Deep tunnelling of CD₃ in methyl hydrogen carbonate

The CD₃ group of methyl hydrogen carbonate (SMILES COC(=O)O), with the dihedrals O(terminal)–C–O–C near 0° and O(terminal)–C–O–H near 0°, turns about its C–O bond. In cm⁻¹, on 2π-periodic functions,

H = −2.94 d²/dφ² + V, V = 391(1 − cos 3φ)/2 + 19(1 − cos 6φ)/2.

V was fitted to MP2/def2-TZVP energies along a relaxed scan, and F = 2.94 comes from the reduced moment of inertia; the rounded numbers define H.

The ground state, of energy E₀, has period 2π/3. The lowest level whose state gains a phase exp(2πi/3) over that angle lies higher by δ. Bound δ without subtracting two energies. All claims are about this model, not about experiment.

Bounds on E₀, δ and the integrals M and R are rounded outwards (lower ones down, upper ones up), but the tabulated q± and ψ± to the nearest. Ratios, percentages and bounds on δ come from the printed numbers.

Put θ = 3φ, let ψ be the ground state, and write M = ∫ψ² dθ and R = ∫ψ⁻² dθ over one period. Write the other state as fψ, with f(θ + 2π) = exp(2πi/3)f(θ). Then δ = min 26.46∫ψ²|f′|²/∫ψ²|f|². Over any period f changes by √3|f|, so by Cauchy–Schwarz 3|f|² ≤ R∫ψ²|f′|², and δ ≥ 79.38/(MR). Since 4·19 < 391, V rises all the way from θ = 0 to π, and ψ falls. Now try f = 1 + (exp(2πi/3) − 1)t, with t(θ) = R⁻¹∫₀^θ ψ⁻². It has |f|² = 1 − 3t(1 − t), and ψ²t ≤ θ/R up to π, so ∫ψ²|f|² ≥ M − 3π²/R and δ ≤ 79.38/(MR − 3π²).

A rough E₀ is enough. With c = cos θ, exp(1.95c) has local energy 113.8859 − 143.903c + 81.61415c² ≥ 50.4, which is Barta's lower bound. The state cos^8(θ/2) has ⟨c⟩ = 8/9 and energy 26.46·8²/60 + 391/18 + 19·17/(9·10) ≈ 28.22 + 21.72 + 3.59. So 50.4 ≤ E₀ ≤ 53.6.

Start at the barrier top with ψ = 1, ψ′ = 0, and follow ψ″ = qψ, q = (V − E₀)/26.46, into the well. By Sturm's comparison a larger q makes ψ larger. On 4 steps of 45°, use q₊ = (max V − 50.4)/26.46 or q₋ = (min V − 53.6)/26.46, with values of ψ± at each step's end:

θ | V | q₋ | q₊ | ψ₋ | ψ₊
180° to 135° | 391.0 to 343.2 | 10.95 | 12.87 | 6.76 | 8.40
135° to 90° | 343.2 to 214.5 | 6.081 | 11.07 | 54.4 | 119
90° to 45° | 214.5 to 66.8 | 0.4974 | 6.202 | 174 | 977
45° to 0° | 66.8 to 0.0 | −2.026 | 0.6183 | held | 3210

The first entries are cosh(3.309π/4) and cosh(3.588π/4). ψ₋ is held constant from the step on which it would turn down, since the true ψ keeps rising. Integrating exactly, M ≤ 2∫ψ₊² ≤ 7510000 and R ≤ 2∫ψ₋⁻² ≤ 0.606, which already proves δ ≥ 1.74×10⁻⁵ cm⁻¹. The table refines the steps, and its starred rows use 53.088 ≤ E₀ ≤ 53.089, from 11 plane waves and a Schur complement.

steps | M | R | δ | upper/lower | time
4 | [70300, 7510000] | [0.557, 0.606] | [1.74×10⁻⁵, 0.00203] | 120 | <1 ms
20 | [625000, 1720000] | [0.5590, 0.5651] | [8.16×10⁻⁵, 0.000228] | 2.8 | 2 ms
100 | [899000, 1220000] | [0.5597, 0.5631] | [0.000115, 0.000158] | 1.37 | 9 ms
500 | [965000, 1140000] | [0.5600, 0.5629] | [0.000123, 0.000147] | 1.20 | 40 ms
2500 | [978000, 1130000] | [0.5600, 0.5628] | [0.000124, 0.000145] | 1.17 | 200 ms
2500* | [999310, 1006500] | [0.562324, 0.562350] | [0.0001402, 0.0001413] | 1.0078 | 200 ms
20000* | [1002390, 1003320] | [0.5623352, 0.5623392] | [0.00014069, 0.00014084] | 1.0011 | 1.4 s

At 2500 steps the rough E₀ accounts for 95% of ln(upper/lower). In the end E₀ is known to 0.001 cm⁻¹ and δ to 1.5×10⁻⁷, or 0.11% of itself; subtraction would need both levels to 9 digits (uncertified, it gives 0.00014076). Half a tunnelling period of the CD₃ group in methyl hydrogen carbonate is about 1.2×10⁻⁷ s. Mathieu's deep-well formula 158.76·√(2/π)·s^(3/4)·exp(−4√s), with s = 391/26.46 ≈ 14.7770 and the term 19(1 − cos 6φ)/2 ignored, gives 0.000200, or 1.42 times the lower bound.

Gaps and ratios use the printed bounds unless stated. Intermediate decimals and uncertified values are each rounded from full precision. The final bounds are the row with 20000 steps, and the worked staircase is the first row.